Quenched free energy of a disordered gas of trimers on a chain

Rods cover three consecutive sites of an infinite chain without overlapping. A step adds a site, with weight u if a rod starts there or v if it is empty. Steps are independently of type A with (u, v) = (6, 1) or B with (u, v) = (3, 3), equally likely. Bound γ = lim ⟨ln Z⟩/N = −βf per step.

Bounds are rounded outwards (lower ones down, upper ones up), and the gaps between them come from the printed numbers.

The state is how many further sites are already covered, 0, 1 or 2. From the old state (row) to the new (column), the transfer matrices are A = [1 0 6; 1 0 0; 0 1 0] and B = [3 0 3; 1 0 0; 0 1 0].

By Jensen, averaging Z itself bounds γ from above: (1/2)A + (1/2)B = [4 0 9; 2 0 0; 0 2 0]/2 has the characteristic polynomial 2λ³ − 4λ² − 9 and top eigenvalue 2.6438, so γ ≤ 0.9723. Multiplying each type's matrix by some c > 0 only adds ⟨ln c⟩ to γ, but can improve this annealed bound (Morita). Annealing shifts the types' frequencies to 0.400 and 0.600, and c = (3, 2) counters that. It gives [9 0 24; 5 0 0; 0 5 0]/2, with eigenvalue 6.3563, and subtracting (1/2) ln 3 + (1/2) ln 2 leaves γ ≤ 0.9536. Such weights on runs of 2, 3 and 4 steps give 0.95282, 0.95269 and 0.952526. From below, ln Z is convex in the entries' logarithms, so each entry may be replaced by its geometric mean: [1.732 0 4.243; 1 0 0; 0 1 0] has eigenvalue 2.44295, and γ ≥ 0.8932.

End the product of matrices with the column e = (3, 1, 1), which doesn't change γ. A step M after the k steps W multiplies Z by a weighted mean of the ratios of WMe's components to We's, whatever came earlier. So the mean logarithms of the least and greatest ratio bound γ.
k = 0: Ae = (9, 3, 1): 1 to 3; Be = (12, 3, 1): 1 to 4. So ln 1 ≤ γ ≤ (1/2) ln 3 + (1/2) ln 4, or 0.000 ≤ γ ≤ 1.243.
k = 1: AAe = (15, 9, 3): 5/3 to 3; ABe = (18, 12, 3): 2 to 4; BAe = (30, 9, 3): 5/2 to 3; BBe = (39, 12, 3): 3 to 4. So (1/4) ln(5/3) + (1/4) ln 2 + (1/4) ln(5/2) + (1/4) ln 3 ≤ γ ≤ (1/2) ln 3 + (1/2) ln 4, or 0.804 ≤ γ ≤ 1.243.
k = 2: AAAe = (33, 15, 9): 5/3 to 3; AABe = (36, 18, 12): 2 to 4; ABAe = (48, 30, 9): 5/2 to 3; ABBe = (57, 39, 12): 19/6 to 4; BAAe = (54, 15, 9): 5/3 to 3; BABe = (63, 18, 12): 2 to 4; BBAe = (99, 30, 9): 5/2 to 3; BBBe = (126, 39, 12): 42/13 to 4. So 0.820 ≤ γ ≤ 1.243.
k = 3: AAAAe = (87, 33, 15): 5/3 to 29/11; AAABe = (108, 36, 18): 2 to 36/11; AABAe = (102, 48, 30): 5/2 to 17/6; AABBe = (129, 57, 39): 19/6 to 43/12; ABAAe = (108, 54, 15): 5/3 to 9/4; ABABe = (135, 63, 18): 2 to 45/16; ABBAe = (153, 99, 30): 5/2 to 51/19; ABBBe = (198, 126, 39): 42/13 to 66/19; BAAAe = (126, 33, 15): 5/3 to 7/3; BAABe = (144, 36, 18): 2 to 8/3; BABAe = (171, 48, 30): 5/2 to 19/7; BABBe = (207, 57, 39): 19/6 to 23/7; BBAAe = (189, 54, 15): 5/3 to 21/11; BBABe = (225, 63, 18): 2 to 25/11; BBBAe = (324, 99, 30): 5/2 to 18/7; BBBBe = (414, 126, 39): 42/13 to 23/7. So 0.820 ≤ γ ≤ 1.011.

Gaps are relative to the plain annealed bound's excess over the last row's midpoint, 0.0198.
k | sequences | γ ≥ | γ ≤ | gap | time
3 | 16 | 0.820 | 1.011 | 965% | <0.01 s
4 | 32 | 0.896 | 1.011 | 581% | <0.01 s
5 | 64 | 0.933 | 1.011 | 394% | <0.01 s
6 | 128 | 0.933 | 0.965 | 162% | <0.01 s
7 | 256 | 0.935 | 0.961 | 131% | <0.01 s
8 | 512 | 0.948 | 0.961 | 66% | <0.01 s
10 | 2,048 | 0.9493 | 0.9538 | 23% | <0.01 s
12 | 8,192 | 0.9520 | 0.9535 | 7.6% | 0.05 s
14 | 32,768 | 0.95223 | 0.95268 | 2.3% | 0.2 s
16 | 131,072 | 0.95241 | 0.95256 | 0.76% | 0.8 s
18 | 524,288 | 0.952472 | 0.952519 | 0.24% | 3 s

The periodic chain AB = [3 6 3; 3 0 3; 1 0 0] grows at 0.9433 per step, below γ. Long pure stretches, with eigenvalues 2.2188 and 3.2790, give 0.9923, above γ.